Weighted clusters for a compass–Heisenberg-type model on the face-centred cubic lattice, K = (−1, −1), J = −0.2

Spins 1/2 with Pauli matrices σ = (X, Y, Z) sit on the infinite face-centred cubic lattice. Its 3D cell has one site (A), and A(1,0,0) is A shifted by (1,0,0) cells. Each cell's six bonds form two symmetry classes:
class 1, K₁ = −1: x-bonds A–A(1,0,0), A–A(0,1,0), A–A(1,0,1), A–A(0,1,1) (making a connected net)
class 2, K₂ = −1: y-bond A–A(0,0,1); z-bond A–A(1,−1,0) (making sheets)
H = Σ K σᵞᵢσᵞⱼ + J Σ σᵢ·σⱼ counts each bond once, with J = −0.2. Here γ is the bond's own axis. Bound the ground-state energy per site, e.

Bounds are rounded outwards (lower ones down, upper ones up). Gaps and percentages come from the printed numbers.

Let k₁, k₂ be the means of ⟨σᵞσᵞ⟩ over each class and c₁, c₂ those of ⟨σ·σ⟩ over each class. Then e = −4k₁ − 2k₂ − 0.8 c₁ − 0.4 c₂. A symmetry that permutes the bonds' axes permutes X, Y and Z with them, by a rotation that includes time reversal if the permutation is odd. One bond is diagonal in Bell states, with levels 1.6, 0.8, −1.2, −1.2. Term by term, e ≥ −6 × 1.2 = −7.2000.

Any state bounds e from above. These repeat a unit along the given cell vectors, perhaps with commuting or disjoint gates on top, so that interval arithmetic can evaluate them on the infinite lattice.
optimized unit | repeated by | e ≤
one unentangled spin | (1,0,0) (0,1,0) (0,0,1) | −5.2 + 10⁻⁶
one spin with 6 commuting gates exp(−iθSᶻSᶻ), one a bond, in local axes | (1,0,0) (0,1,0) (0,0,1) | −5.2488
one 16-site cluster | (2,1,1) (2,−2,0) (1,0,3) | −5.2245
one 16-site cluster joined by four 4-site gates | (2,1,1) (2,−2,0) (1,0,3) | −5.2341

For Anderson's cluster bound, spread one cell's total couplings, −4 for k₁, −2 for k₂, −0.8 for c₁ and −0.4 for c₂, over the matching terms in a cluster, to make an operator W. Averaged over its symmetry copies, ⟨W⟩ = e in the ground state, so e ≥ λ for its lowest eigenvalue λ. The weights can be tuned, and other terms added with weights that cancel over equivalent places, since neither changes that average. These are six of 50 clusters tried with tuned weights, each the best trade-off of bound and simplicity in its size range, except V, picked as a weaker contrast:
I, a triangle with two of its 22 neighbours: A, A(0,−1,0), A(0,0,1), A(−1,0,0), A(1,−2,0)
II, a triangle with three of its 22 neighbours: A, A(0,−1,0), A(0,0,1), A(−1,0,0), A(0,−1,1), A(0,−1,−1)
III, A with eight of its twelve neighbours: A, A(−1,0,0), A(0,−1,0), A(−1,0,−1), A(0,−1,−1), A(0,0,−1), A(1,−1,0), A(0,0,1), A(−1,1,0)
IV, A with ten of its twelve neighbours: A, A(−1,0,0), A(0,−1,0), A(−1,0,−1), A(0,−1,−1), A(0,0,−1), A(1,−1,0), A(0,0,1), A(−1,1,0), A(0,1,0), A(1,0,1)
V, A with eight of its twelve neighbours and two further sites: A, A(1,0,0), A(−1,0,0), A(0,1,0), A(0,−1,0), A(1,0,1), A(−1,0,−1), A(0,1,1), A(0,−1,−1), A(1,1,1), A(−1,−1,−1)
VI, A with its twelve neighbours: A, A(0,0,1), A(0,0,−1), A(1,−1,0), A(−1,1,0), A(1,0,0), A(−1,0,0), A(0,1,0), A(0,−1,0), A(1,0,1), A(−1,0,−1), A(0,1,1), A(0,−1,−1)

The table has certified lower bounds on e, with the number of free weights in brackets. The gap is from a row's best bound to the best trial state's energy, relative to that energy's magnitude, 5.2488.
cluster | sites | bonds by class | equal weights | tuned weights | added pair terms | added four-site terms | gap | seconds
I | 5 | 4+3 | −5.4298 | −5.3656 (6) | −5.3275 (13) | −5.3237 (20) | 1.4% | 0.1
II | 6 | 6+4 | −5.3685 | −5.3024 (8) | −5.2765 (18) | −5.2733 (41) | 0.47% | 0.4
III | 9 | 12+8 | −5.3005 | −5.2729 (4) | −5.2581 (10) | −5.2578 (79) | 0.17% | 4
IV | 11 | 18+8 | −5.3237 | −5.2727 (12) | −5.2571 (36) | not run | 0.16% | 5
V | 11 | 16+8 | −5.3892 | −5.3892 (2) | −5.3019 (5) | −5.3019 (22) | 1.0% | 2
VI | 13 | 24+12 | −5.3102 | −5.2723 (4) | −5.2568 (10) | not run | 0.15% | 5
On VI, tuned weights close 62% of the gap from −5.3102 and added pair terms 25%. The 9 sites of III beat the 11 of V by 0.0441.

Number the sites of III from 1 to 9. Each row's terms share its weight evenly.
for | terms | equal weight | mean in a ground state of that W | tuned weight
k₁ | 1–2, 1–3, 1–4, 1–5 | −4/3 | 0.970 | −4.5
k₁ | 2–8, 2–9, 3–7, 3–8, 4–6, 4–9, 5–6, 5–7 | −8/3 | 0.984 | 0.5
k₂ | 1–6, 1–7, 1–8, 1–9 | −1 | 0.101 | −1.5
k₂ | 2–3, 2–4, 3–5, 4–5 | −1 | 0.101 | −0.5
c₁ | 1–2, 1–3, 1–4, 1–5 | −4/15 | 0.972 | −0.6
c₁ | 2–8, 2–9, 3–7, 3–8, 4–6, 4–9, 5–6, 5–7 | −8/15 | 0.985 | −0.2
c₂ | 1–6, 1–7, 1–8, 1–9 | −0.2 | 0.987 | −1.7
c₂ | 2–3, 2–4, 3–5, 4–5 | −0.2 | 0.990 | 1.3
Equal weights let k₁ be 0.970 on 1–2 but 0.984 on the equivalent 2–8. Tuning gives these two terms the weights −1.1 and 0.063, and both means become 0.984 in a mixture of the tuned W's lowest states. With these rounded weights, interval Cholesky factorization proves W ≥ −5.2729, so e ≥ −5.2729.

That optimum still tells apart operators that the lattice makes equivalent. Added terms equalize the set below, the best of up to four tried, using one of the six further free weights.
added terms | mean beforehand | weight
X₁X₇, X₁X₈, X₁X₆, X₁X₉ | 0.984 | −2.16
X₂X₃, X₂X₄, X₄X₅, X₃X₅ | 0.993 | 2.16
The eight earlier weights are now −5.84, 1.84, −1.72, −0.28, −0.54, −0.26, −0.54, 0.14. With this rounding, W ≥ −5.2590, so e ≥ −5.2590, a gain of 0.0139. The table's −5.2581 comes from a separate certificate, with all ten free weights tuned to seven decimals.

The best lower bound is the table's entry for VI with added pair terms, whose certificate isn't printed. So −5.2568 ≤ e ≤ −5.2488, which is 0.0488 to 0.0568 below the unentangled state's −5.2. Diagonalizing 15 sites with periods (2,1,1) (2,−2,1) (1,−2,−2) gives an uncertified −5.2470, which the upper bound rules out for the infinite lattice.
uncertified mean | optimum of cluster VI | best trial state | difference × coefficient in e
k₁ | 0.9871 | 0.9905 | −0.0136
k₂ | 0.0591 | 0.0487 | 0.0208
c₁ | 0.9905 | 0.9905 | 0.0000
c₂ | 0.9949 | 0.9929 | 0.0008
The last column adds up to 0.0080, which is cluster VI's gap.

Retuning cluster IV, without added terms, at other values of J gives these bounds, beside its uncertified means:
J | e ≥ | k₁ | k₂ | c₁ | c₂
−0.8 | −8.8471 | 0.99 | 0.05 | 0.99 | 1.00
−0.6 | −7.6531 | 0.99 | 0.05 | 0.99 | 1.00
−0.4 | −6.4612 | 0.99 | 0.06 | 0.99 | 1.00
0 | −4.0911 | 0.97 | 0.10 | 0.97 | 0.99
0.2 | −2.9293 | 0.95 | 0.14 | 0.94 | 0.98
0.6 | −2.4373 | −0.10 | 0.59 | −1.17 | 0.96
Used as a trial state at another J, the original ground state has energy e + (4c₁ + 2c₂)(J + 0.2), which can't be below that row's bound. Since e ≤ −5.2488, J = 0.2 gives 4c₁ + 2c₂ ≥ (−2.9293 + 5.2488)/0.4 ≥ 5.798.